Covering a molecule with small reduced density matrices: 8 electrons in 7 orbitals of [CH₂=CH···H···CH₂CH₃]⁻ with H1 1.78 Å from C2 and 1.13 Å from C7

The reacting complex [CH₂=CH···H···CH₂CH₃]⁻, with H1 1.78 Å from C2 and 1.13 Å from C7, in a straight line. Bond lengths in Å: C2–C3 1.32; C2–H4 1.08. We keep 8 electrons in 7 localized RHF/cc-pVDZ orbitals, and freeze the other 26. Filled in the mean field: 1 = σ(C2–H4), 2 = sp(C2), 3 = π(C2–C3), 4 = σ(H1–C7). Empty: 5 = π*(C2–C3), 6 = σ*(C2–H4), 7 = σ*(H1–C7).

H = Σ h_pq E_pq + ½ Σ (pq|rs)(E_pq E_rs − δ_qr E_ps), where E_pq = a_p†a_q + b_p†b_q, and a and b annihilate up and down electrons. Our bounds are for this finite model, defined by these rounded integrals, with h_pq = h_qp, (pq|rs) = (qp|rs) = (rs|pq) and all others zero. Repulsion integrals under 8 were replaced by their mean field. All energies are in millihartree.
h11 = −2950, h22 = −2815, h33 = −2283, h44 = −2427, h55 = −2290, h66 = −2144, h77 = −1752, h12 = −154, h14 = 10, h16 = −344, h17 = 44, h24 = −119, h26 = −29, h27 = 180, h35 = −394, h46 = −8, h47 = −261, h67 = 8
(11|11) = 682, (11|22) = 417, (11|33) = 335, (11|44) = 195, (11|55) = 413, (11|66) = 633, (11|77) = 242, (22|22) = 589, (22|33) = 355, (22|44) = 300, (22|55) = 443, (22|66) = 450, (22|77) = 373, (33|33) = 444, (33|44) = 185, (33|55) = 447, (33|66) = 349, (33|77) = 221, (44|44) = 688, (44|55) = 205, (44|66) = 202, (44|77) = 613, (55|55) = 511, (55|66) = 436, (55|77) = 256, (66|66) = 643, (66|77) = 256, (77|77) = 624
(12|12) = 23, (13|13) = 12, (15|15) = 26, (16|16) = 151, (23|23) = 17, (24|24) = 9, (25|25) = 41, (26|26) = 30, (27|27) = 51, (35|35) = 122, (36|36) = 9, (47|47) = 142, (56|56) = 23
(11|12) = 20, (11|26) = 34, (11|27) = −70, (11|35) = 98, (11|47) = 34, (22|12) = 28, (22|16) = 99, (22|17) = −9, (22|24) = 18, (22|27) = −75, (22|35) = 103, (22|47) = 67, (33|16) = 65, (33|26) = −14, (33|27) = −50, (33|35) = −27, (33|47) = 29, (33|67) = 11, (44|14) = −10, (44|16) = 22, (44|17) = −13, (44|27) = 79, (44|35) = 30, (44|46) = 8, (55|12) = 11, (55|16) = 97, (55|27) = −73, (55|35) = 30, (55|47) = 38, (55|67) = 9, (66|12) = 16, (66|16) = 17, (66|26) = 23, (66|27) = −80, (66|35) = 104, (66|47) = 37, (77|12) = 10, (77|14) = −10, (77|16) = 40, (77|17) = −14, (77|24) = 12, (77|27) = 61, (77|35) = 47, (77|47) = 48
(12|16) = 11, (12|17) = −8, (12|26) = 20, (12|35) = 14, (12|67) = −8, (13|15) = 17, (13|25) = 10, (13|36) = 8, (13|56) = 13, (15|23) = 9, (15|25) = 18, (15|36) = 12, (15|56) = 21, (16|26) = −8, (16|27) = −28, (16|35) = 33, (16|47) = 9, (23|25) = 24, (23|57) = −8, (24|47) = 32, (25|56) = 15, (25|57) = −13, (26|35) = 9, (26|67) = −11, (27|35) = −24, (35|47) = 10, (36|56) = 13

We want to raise a lower bound on the energy E of the lowest singlet by treating small clusters of orbitals exactly. Which clusters should they be, and how much does it matter that they agree where they overlap? The variational 2-RDM (two-electron reduced density matrix) lower bound, or bootstrap, is a semidefinite program. Its unknowns are the one- and two-body moments (expectation values), and it minimizes ⟨H⟩ under conditions that the true state meets. The moments that it finds, the minimizer, need not be those of any state. They can be taken real, and averaged over spin rotations and the changes of orbitals' signs that leave H unchanged. We start with the sum rules ⟨N⟩ = 8, ⟨E_pq N⟩ = 8⟨E_pq⟩ and ⟨S²⟩ = 0, and with ⟨O†O⟩ ≥ 0 for every O that removes two electrons (the P condition), adds two (Q) or moves one (G). At each step we try several further conditions, and keep the cheapest that gains at least half as much as the best.

For orbital 1, say, α1 = a1†a1, β1 = b1†b1, α1′ = 1 − α1, n1 = E11, m1 = 2 − n1, S1 is its spin, and z1, s1 and d1 project on zero, single and double occupation. A configuration lists the number of electrons in each orbital. The upper bound comes from a trial state, here the lowest singlet eigenvector, at −11574.845. Its main configurations, with their weights rounded down, are 2222000 95.3%, 2202200 2.5%, 0222020 0.66%, 2220002 0.56%, 2022200 0.19%, 1212110 0.13%. Numbers are computed in floating point unless they are called proved. Proved bounds are rounded outwards. Unproved energies and gains can be off by 1 in their last digit, as we round them so that they add up. Working uses the printed numbers, an expectation value given without working uses the unrounded moments, and a 0 may be a small number rounded.

Step 1. P, Q and G give −11580.618, which leaves a gap of 5.773. We show a few of the moments, rounded, in units of 10⁻⁴. We mostly pick ones that differ a lot from the trial state's, or that a test below depends on.
moment | meaning | trial state | minimizer
z4 | σ(H1–C7) empty | 59 | 67
m2n7 | holes in sp(C2) times electrons in σ*(H1–C7) | 49 | 206
m4n7 | holes in σ(H1–C7) times electrons in σ*(H1–C7) | 240 | 281
n5n7 | electrons in π*(C2–C3) times electrons in σ*(H1–C7) | 22 | 216
S4·S5 | spin correlation of σ(H1–C7) and π*(C2–C3) | 0 | −12
E61² | a pair from σ(C2–H4) to σ*(C2–H4) | −1656 | −1784
E72² | a pair from sp(C2) to σ*(H1–C7) | −513 | −784
Against the trial state, the minimizer changes the terms of H that move no electrons by +6.71. Among the others, it saves most on moving a pair from σ(C2–H4) to σ*(C2–H4) (−1.95), then a pair from sp(C2) to σ*(H1–C7) (−1.38), then a pair from σ(H1–C7) to σ*(H1–C7) (−1.24).
With K = n5 + n6 + n7 electrons excited, ⟨K(K − 1)⟩/⟨K⟩ would be 1 for double excitations alone. It is 1.04 in the trial state and 1.66 in the minimizer, whose excitations come in larger bunches.

Erdahl's T1 condition is ⟨O†O + OO†⟩ ≥ 0 for any sum O of products of three annihilators. The three-body terms cancel. T2 is like T1, but for products of a creator followed by two annihilators. The negative eigenvalues of the whole T1 matrix, over spin orbitals, add up to −1094 in those units, with most weight on products of the orbitals 156 (12%), 347 (8%), 256 (8%) and 147 (7%). Those of T2 add up to −6218, led by 3†16 (3%), 2†34 (2%), 2†16 (2%) and 5†47 (2%).

To find the numbered tests, we scan thousands of simple inequalities at the minimizer, and pick a few that it breaks, favouring short ones with a large estimated gain.

(1) The spin of π*(C2–C3) can couple to σ(H1–C7) only while that holds one electron, and S4·S5 is −¾ in a singlet and ¼ in a triplet. So S4·S5 ≥ −¾ s4.
⟨¾ s4 + S4·S5⟩ = ¾(8) + (−12) = −6, which is impossible. The trial state gives 2.6.

(2) An odd number of electrons in sp(C2), σ(H1–C7) and σ*(H1–C7) leaves a net spin. With Y = m2 + m4 − n7 − 1 and T = S2 + S4 + S7, Y + 2Tz is odd, so its square is at least 1, and averaging over rotations gives 3Y² + 4T² ≥ 3.
⟨Y²⟩ = ⟨1 − m2 − m4 + 3 n7 + 2 z2 + 2 z4 + 2 d7 + 2 m2m4 − 2 m2n7 − 2 m4n7⟩ = 10000 − 143 − 142 + 3(168) + 2(59) + 2(67) + 2(82) + 2(128) − 2(206) − 2(281) = 9917
⟨T²⟩ = ⟨¾ s2 + ¾ s4 + ¾ s7 + 2 S2·S4 + 2 S2·S7 + 2 S4·S7⟩ = ¾(25) + ¾(8) + ¾(4) + 2(2) + 2(−5) + 2(−1) = 19.75
⟨3Y² + 4T² − 3⟩ = 3(9917) + 4(19.75) − 30000 = −170, which is impossible. The trial state gives 2.9.

We can ask that a few orbitals have a positive reduced density matrix, with only the electron numbers and spins that the other orbitals can complete. Its higher moments are new unknowns, shared with any other condition on those orbitals.
A condition's cost is its number of Lagrange multipliers: one for an equation or inequality, and r(r + 1)/2 for each spin block with r rows, which makes 3724 for P, Q and G. Its least eigenvalue is that of its matrix at the current minimizer, in the moments' units, with a row for each distinct product of operators. Its gain is the rise in the bound when we add it and solve again. A density matrix has a row for each allowed state. Higher moments are chosen to make the least eigenvalue as large as possible, even where kept conditions share them.
We rank the small sets of orbitals by an estimate of their gain, and try the leading ones and a few others. Once we have kept two sets of four orbitals, we rank only sets of three, and try a set of four only if a test points to it or it was a runner-up in the last step.
condition | cost | least eigenvalue | gain
density matrix of {4,5} | 15 | −0.93 | 0.023
density matrix of {1,2,4} | 105 | −1.5 | 0.196
density matrix of {1,2,6} | 105 | −1.4 | 0.811
density matrix of {2,4,7} | 105 | −3.1 | 1.836
density matrix of {2,5,7} | 105 | −0.69 | 0.095
density matrix of {1,2,3,6} | 902 | −0.63 | 1.517
density matrix of {1,3,5,6} | 902 | −0.83 | 1.920
We keep the density matrix of {2,4,7}, and the gap falls to 3.937.

T2′ extends T2 by letting each of its two squares add its own single annihilators, on any of the same orbitals, to O. Braces limit O to some orbitals. Doublet or quartet limits O to that spin. Occupation probabilities are only the diagonal of a density matrix: each pattern of up and down electrons on the orbitals gets a nonnegative probability. Three-positivity is ⟨O†O⟩ ≥ 0 for every O with terms of degree one and three, with the three-body moments as new unknowns.
How much of that density matrix was needed? Each of these follows from it, and is tried in its place.
condition | cost | least eigenvalue | gain | part of its gain
occupation probabilities of {2,4,7} | 36 | −0.48 | 0.213 | 12%
T1 on {2,4,7} | 37 | −20 | 0.719 | 39%
quartet T2 on {2,4,7} | 45 | −12 | 0.169 | 9%
density matrices of {2,4}, {2,7} and {4,7} | 45 | −1.1 | 0.019 | 1%
T2′ on {2,4,7} | 606 | −61 | 0.993 | 54%
T1 on {2,4,7} plus T2′ on {2,4,7} | 643 | – | 1.547 | 84%
three-positivity on {2,4,7} | 1094 | −58 | 1.833 | over 99%

Step 2.
moment | meaning | trial state | minimizer
d6 | σ*(C2–H4) doubly occupied | 75 | 94
m1m3 | holes in σ(C2–H4) times holes in π(C2–C3) | 23 | 122
n5n7 | electrons in π*(C2–C3) times electrons in σ*(H1–C7) | 22 | 128
n6n7 | electrons in σ*(C2–H4) times electrons in σ*(H1–C7) | 11 | 107
E61² | a pair from σ(C2–H4) to σ*(C2–H4) | −1656 | −1771
⟨K(K − 1)⟩/⟨K⟩ is 1.57, against 1.04 in the trial state.

(3) An odd number of electrons in σ(C2–H4), π(C2–C3) and σ*(C2–H4) leaves a net spin. With Y = m1 − m3 − n6 + 1 and T = S1 + S3 + S6, Y + 2Tz is odd, so 3Y² + 4T² ≥ 3.
⟨Y²⟩ = ⟨1 + 3 m1 − m3 − n6 + 2 z1 + 2 z3 + 2 d6 − 2 m1m3 − 2 m1n6 + 2 m3n6⟩ = 10000 + 3(189) − 586 − 195 + 2(84) + 2(274) + 2(94) − 2(122) − 2(366) + 2(72) = 9858
⟨T²⟩ = ⟨¾ s1 + ¾ s3 + ¾ s6 + 2 S1·S3 + 2 S1·S6 + 2 S3·S6⟩ = ¾(20) + ¾(39) + ¾(8) + 2(−13) + 2(−8) + 2(4) = 16.25
⟨3Y² + 4T² − 3⟩ = 3(9858) + 4(16.25) − 30000 = −361, which is impossible. The trial state gives 81.

(4) The spin of σ*(C2–H4) can't pair fully with σ(C2–H4) and π*(C2–C3) at once. They have spin j ≤ 1, and its product with a spin ½ is at least −(j + 1)/2. So S6·(S1 + S5) ≥ −s6.
⟨s6 + S1·S6 + S5·S6⟩ = 8 + (−8) + (−7) = −7, which is impossible. The trial state gives 5.2.

condition | cost | least eigenvalue | gain
density matrix of {1,2,6} | 105 | −1.5 | 0.926
density matrix of {1,3,6} | 105 | −1.3 | 0.408
density matrix of {1,5,6} | 105 | −1.1 | 0.396
density matrix of {2,5,6} | 105 | −0.50 | 0.020
density matrix of {1,2,3,6} | 902 | −0.68 | 1.771
density matrix of {1,3,5,6} | 902 | −0.88 | 1.631
We keep the density matrix of {1,2,6}, and the gap falls to 3.011.

Step 3.
moment | meaning | trial state | minimizer
m1n5 | holes in σ(C2–H4) times electrons in π*(C2–C3) | 35 | 181
m1n6 | holes in σ(C2–H4) times electrons in σ*(C2–H4) | 304 | 359
m3n7 | holes in π(C2–C3) times electrons in σ*(H1–C7) | 22 | 164
n5n7 | electrons in π*(C2–C3) times electrons in σ*(H1–C7) | 22 | 166
E61² | a pair from σ(C2–H4) to σ*(C2–H4) | −1656 | −1759
⟨K(K − 1)⟩/⟨K⟩ is 1.59, against 1.04 in the trial state.

The negative eigenvalues of T1 add up to −901, led by 156 (25%), 347 (20%), 256 (6%) and 356 (4%). Those of T2 add up to −3974, led by 3†16 (7%), 5†47 (5%), 5†35 (4%) and 3†35 (3%).

(5) This tests the amplitude for moving two electrons from σ(C2–H4) and π*(C2–C3) to π(C2–C3) and σ*(C2–H4) with the T1 operators u = a1b5a6, v = a3a6b6 and w = a1a5b6, writing (u,v) for ⟨u†v + vu†⟩.
(u,u) = ⟨α1β5α6 + α1′β5′α6′⟩ = ⟨½ m1 − ¼ m1n5 − ¼ m1n6 + ¼ n5n6 − ⅓ S1·S5 + ⅓ S1·S6 − ⅓ S5·S6⟩ = ½(188) − ¼(181) − ¼(359) + ¼(87) − ⅓(10) + ⅓(−8) − ⅓(−9) = −22.25, which is already impossible
(v,v) = ⟨α3α6β6 + α3′α6′β6′⟩ = ⟨½ m3 + d6 − ½ m3n6⟩ = ½(579) + 93 − ½(56) = 354.5
(w,w) = ⟨α1α5β6 + α1′α5′β6′⟩ = ⟨½ m1 − ¼ m1n5 − ¼ m1n6 + ¼ n5n6 + ⅓ S1·S5 − ⅓ S1·S6 − ⅓ S5·S6⟩ = ½(188) − ¼(181) − ¼(359) + ¼(87) + ⅓(10) − ⅓(−8) − ⅓(−9) = −10.25, which is already impossible
(u,v) = ⟨−a3†b6†b5a1⟩ = ⟨−⅓ E31E65 − ⅙ E61E35⟩ = −⅓(−270) − ⅙(146) ≈ 66
(u,w) = ⟨−a5†b6†b5a6⟩ = ⟨⅔ S5·S6⟩ = ⅔(−9) = −6
(v,w) = ⟨a3†a6†a5a1⟩ = ⟨⅙ E31E65 − ⅙ E61E35⟩ = ⅙(−270) − ⅙(146) ≈ −69
For O = 15u − 3v − w, (O,O) = 225(−22.25) + 9(354.5) + (−10.25) − 90(66) − 30(−6) + 6(−69) = −8000, which is impossible. The trial state gives 766.

An independent density matrix keeps its higher moments to itself, which matters only if it has two or more orbitals in common with another.
condition | cost | least eigenvalue | gain if independent | gain
density matrix of {1,2,5} | 105 | −1.2 | 0.133 | 0.153
density matrix of {1,3,6} | 105 | −1.8 | 0.310 | 0.332
density matrix of {2,4,6} | 105 | −0.24 | 0.007 | 0.010
density matrix of {4,5,7} | 105 | −1.2 | 0.068 | 0.068
density matrix of {1,2,3,6} | 902 | −0.67 | 0.845 | 0.845
density matrix of {1,3,5,6} | 902 | −1.1 | 1.164 | 1.273
We keep the density matrix of {1,3,5,6}, and the gap falls to 1.738.

Step 4.
moment | meaning | trial state | minimizer
m1n7 | holes in σ(C2–H4) times electrons in σ*(H1–C7) | 11 | 86
m2n7 | holes in sp(C2) times electrons in σ*(H1–C7) | 49 | 73
m4n7 | holes in σ(H1–C7) times electrons in σ*(H1–C7) | 240 | 249
n5n7 | electrons in π*(C2–C3) times electrons in σ*(H1–C7) | 22 | 108
E51E52 | electrons from σ(C2–H4) to π*(C2–C3) and from sp(C2) to π*(C2–C3) | −220 | −419
Against the trial state, the minimizer changes the terms of H that move no electrons by +3.17. Among the others, it saves most on moving two electrons from σ(C2–H4) and sp(C2) to π*(C2–C3) (−0.72), then two electrons from σ(C2–H4) and sp(C2) to σ*(C2–H4) and σ*(H1–C7) (−0.56), then a pair from sp(C2) to σ*(H1–C7) (−0.53).
⟨K(K − 1)⟩/⟨K⟩ is 1.33, against 1.04 in the trial state.

(6) This tests the amplitude for moving an electron from σ(C2–H4) to sp(C2) with the T1 operators u = a2a4a7 and v = a1a4a7.
(u,u) = ⟨α2α4α7 + α2′α4′α7′⟩ = ⟨½ n7 + ¼ m2m4 − ¼ m2n7 − ¼ m4n7 + ⅓ S2·S4 + ⅓ S2·S7 + ⅓ S4·S7⟩ = 0
(v,v) = ⟨α1α4α7 + α1′α4′α7′⟩ = ⟨½ n7 + ¼ m1m4 − ¼ m1n7 − ¼ m4n7 + ⅓ S1·S4 + ⅓ S1·S7 + ⅓ S4·S7⟩ = 15
(u,v) = ⟨−a2†a1α4′ + a2†a1α7⟩ = ⟨−⅙ E21m4 + ⅙ E21n7 − ⅙ E24E41 − ⅙ E71E27⟩ = 6
For O = 4u − v, (O,O) = 16(0) + 15 − 8(6) = −33, which is impossible. The trial state gives 13.4.

condition | cost | least eigenvalue | gain if independent | gain
density matrix of {1,2,5} | 105 | −0.42 | 0.039 | 0.092
density matrix of {1,6,7} | 105 | −0.75 | 0.055 | 0.100
density matrix of {2,6,7} | 105 | −0.68 | 0.074 | 0.094
density matrix of {1,2,3,5} | 902 | −0.25 | 0.274 | 0.368
density matrix of {1,2,3,6} | 902 | −0.28 | 0.374 | 0.446
density matrix of {1,2,4,7} | 902 | −0.28 | 0.175 | 0.230
density matrix of {1,2,5,6} | 902 | −0.26 | 0.473 | 0.569
We keep the density matrix of {1,2,5,6}, and the gap falls to 1.169.

Step 5.
moment | meaning | trial state | minimizer
m1n7 | holes in σ(C2–H4) times electrons in σ*(H1–C7) | 11 | 78
m2n7 | holes in sp(C2) times electrons in σ*(H1–C7) | 49 | 72
n5n7 | electrons in π*(C2–C3) times electrons in σ*(H1–C7) | 22 | 108
E76 | an electron from σ*(C2–H4) to σ*(H1–C7) | −3 | −34
E72² | a pair from sp(C2) to σ*(H1–C7) | −513 | −597
⟨K(K − 1)⟩/⟨K⟩ is 1.29, against 1.04 in the trial state.

The negative eigenvalues of T1 add up to −428, led by 256 (14%), 167 (9%), 247 (8%) and 356 (7%). Those of T2 add up to −1925, led by 5†35 (3%), 3†25 (3%), 3†26 (3%) and 2†13 (3%).

(7) This tests the amplitude for moving an electron from σ*(C2–H4) to σ*(H1–C7) with the T1 operators u = a2a4a7 and v = a2a4a6.
(u,u) = ⟨α2α4α7 + α2′α4′α7′⟩ = ⟨½ n7 + ¼ m2m4 − ¼ m2n7 − ¼ m4n7 + ⅓ S2·S4 + ⅓ S2·S7 + ⅓ S4·S7⟩ = ½(169) + ¼(7) − ¼(72) − ¼(248) + ⅓(−1) + ⅓(−15) + ⅓(−2) = 0.25
(v,v) = ⟨α2α4α6 + α2′α4′α6′⟩ = ⟨½ n6 + ¼ m2m4 − ¼ m2n6 − ¼ m4n6 + ⅓ S2·S4 + ⅓ S2·S6 + ⅓ S4·S6⟩ = ½(182) + ¼(7) − ¼(52) − ¼(19) + ⅓(−1) + ⅓(−3) + ⅓(−1) ≈ 73
(u,v) = ⟨a7†a6 − a7†a6α2′ − a7†a6α4′⟩ = ⟨½ E76 − ⅙ E76m2 − ⅙ E76m4 − ⅙ E72E26 − ⅙ E74E46⟩ = ½(−34) − ⅙(−3) − ⅙(−14) − ⅙(−4) − ⅙(−8) ≈ −12.2
For O = 9u + v, (O,O) = 81(0.25) + 73 + 18(−12.2) ≈ −126, which is impossible. The trial state gives 87.

condition | cost | least eigenvalue | gain if independent | gain
density matrix of {1,3,4} | 105 | 0.07 | 0.000 | 0.000
density matrix of {1,6,7} | 105 | −0.67 | 0.022 | 0.063
density matrix of {2,6,7} | 105 | −0.70 | 0.026 | 0.042
density matrix of {5,6,7} | 105 | −0.66 | 0.018 | 0.026
density matrix of {1,2,3,5} | 902 | −0.20 | 0.098 | 0.168
density matrix of {1,2,3,6} | 902 | −0.04 | 0.021 | 0.060
density matrix of {2,4,6,7} | 902 | −0.23 | 0.157 | 0.159
The last addition has cut the gain of the density matrix of {1,2,3,6} from 0.446 to 0.060. We keep the density matrix of {1,2,3,5}, and the gap falls to 1.001.

These five additions cost 2916. Leaving out each addition in turn would lose 1.779, 0.000, 0.679, 0.369 and 0.168. So the density matrix of {1,2,6} could now be dropped. For comparison, P, Q and G would leave 2.149 with the density matrices of all triples at a cost of 3675, or 1.888 with all of T1 at a cost of 6958, or 0.046 with all of T2′ at a cost of 74781.

For the conditions that we kept, the Lagrange multipliers write H as a constant plus terms with nonnegative expectation values (a sum-of-squares certificate, too long to print). Rounding them and the trial state, checking in exact arithmetic and rounding the result outwards proves −11575.848 ≤ E ≤ −11574.845.
Evaluating the certificate in the trial state shows where the remaining gap is, rounded so as to add up: 0.055 in P, 0.095 in Q, 0.490 in G, 0.067 in the density matrix of {2,4,7}, 0.003 in the density matrix of {1,2,6}, 0.029 in the density matrix of {1,3,5,6}, 0.136 in the density matrix of {1,2,5,6} and 0.126 in the density matrix of {1,2,3,5}.